Random springs in a harmonic breathing kagome lattice: the zero-point energy

Atoms of mass 1 on the infinite breathing kagome lattice (up and down triangles share corners) have one displacement x each. A site has 2 up bonds and 2 down bonds. A bond costs ½K(x_i − x_j)², with K = 4 (up) and 1 (down). Independently, with probability 2/3, each bond has its stiffness multiplied by 4.
Bound the quantum ground-state energy per atom, e, with ħ = 1.

Bounds and ranges, including those in percent, are rounded outwards (lower ends down, upper ends up). Gaps and other percentages come from the printed bounds.

Let ξ = 1 or 4 be the factor on a bond's stiffness, so that ξ_k = ⟨ξᵏ⟩ = 3, 11, 43, 171, 683. With D the force-constant matrix in mass-weighted coordinates, e = ½ tr √D per atom. This is 1.46899 to 1.46902 if every ξ = 1, and 2.93798 to 2.93804 if every ξ = 4. It is jointly concave in the ξ's and, as a trace norm, jointly convex in their square roots. By Jensen's inequality, the uniform crystal with ξ = 3 gives e ≤ 2.5445, and that with ξ = 25/9 = ⟨√ξ⟩² gives e ≥ 2.4483. The latter is also the energy of two pure domains, up to rounding.

At most μ₀ = 1 mode per atom can have ω > 0. The moments μ_k = tr Dᵏ per atom are sums over closed walks on the springs. Staying on one has the weight K(1/m_i + 1/m_j), and stepping to another at the same atom ±K/m. Using one bond j times brings a factor ξ_j:
μ₁ = 10ξ₁ = 30
μ₂ = 68ξ₂ + 66ξ₁² = 1342
μ₃ = 520ξ₃ + 1260ξ₁ξ₂ + 110ξ₁³ = 66910
μ₄ = 4112ξ₄ + 12576ξ₁ξ₃ + 5778ξ₂² + 5236ξ₁²ξ₂ − 704ξ₁⁴ = 3485934
μ₅ = 32800ξ₅ + 123600ξ₁ξ₄ + 118500ξ₂ξ₃ + 78700ξ₁²ξ₃ + 48050ξ₁ξ₂² − 8800ξ₁³ξ₂ − 4800ξ₁⁵ = 185978750

Now 2e sums ω over the modes, and μ_k sums ω²ᵏ. By Hölder's inequality, e ≤ ½√(μ₀μ₁) ≤ 2.7387 and e ≥ ½√(μ₁³/μ₂) ≥ 2.2427. Polynomials that are nonnegative for ω ≥ 0 and have no odd power beyond ω, summed over the modes, do better:
(ω − 3)²(ω − 7)²(ω² + 20ω + 121) = ω⁶ − 137ω⁴ + 9223ω² − 42000ω + 53361 ≥ 0, so 84000e ≤ 53361μ₀ + 9223μ₁ − 137μ₂ + μ₃, or e ≤ 2.5370.
ω(ω − 5)²(ω − 7)²(179ω³ + 4296ω² + 37081ω + 120960) = 179ω⁸ − 27717ω⁶ + 1642929ω⁴ − 56182175ω² + 148176000ω ≥ 0, so 296352000e ≥ 56182175μ₁ − 1642929μ₂ + 27717μ₃ − 179μ₄, or e ≥ 2.3999.

Such polynomials with n double roots need the moments up to μ_2n, and the best roots are Gauss nodes. The moments are exact, from an expansion in the fluctuations of ξ with the listed number of terms.
n | μ_2n/μ_(2n−1) | terms | e ≥ | e ≤ | gap/upper bound | seconds from n − 1 to n
2 | 52.1 | 95 | 2.412 | 2.537 | 4.9% | 0.003
3 | 54.2 | 629 | 2.464 | 2.512 | 1.9% | 0.005
4 | 55.1 | 3908 | 2.4832 | 2.5061 | 0.91% | 0.02
5 | 55.7 | 23408 | 2.4902 | 2.5034 | 0.53% | 0.09
6 | 56.2 | 138720 | 2.4936 | 2.5020 | 0.34% | 0.6
7 | 56.5 | 810324 | 2.4960 | 2.5013 | 0.21% | 3
In all, 2.4960 ≤ e ≤ 2.5013.

The random mixture lies 1.9% to 2.2% above two pure domains. At other probabilities, with n = 6:
probability | μ₁ | μ₂ | e ≥ | e ≤ | excess over domains
0.1 | 13 | 281.54 | 1.6288 | 1.6397 | 0.7% to 1.5%
0.25 | 17.5 | 525.125 | 1.8713 | 1.8831 | 1.9% to 2.6%
0.5 | 25 | 990.5 | 2.2542 | 2.2644 | 2.2% to 2.8%
0.75 | 32.5 | 1530.125 | 2.6085 | 2.6160 | 1.4% to 1.8%
0.9 | 37 | 1889.54 | 2.8078 | 2.8132 | 0.5% to 0.8%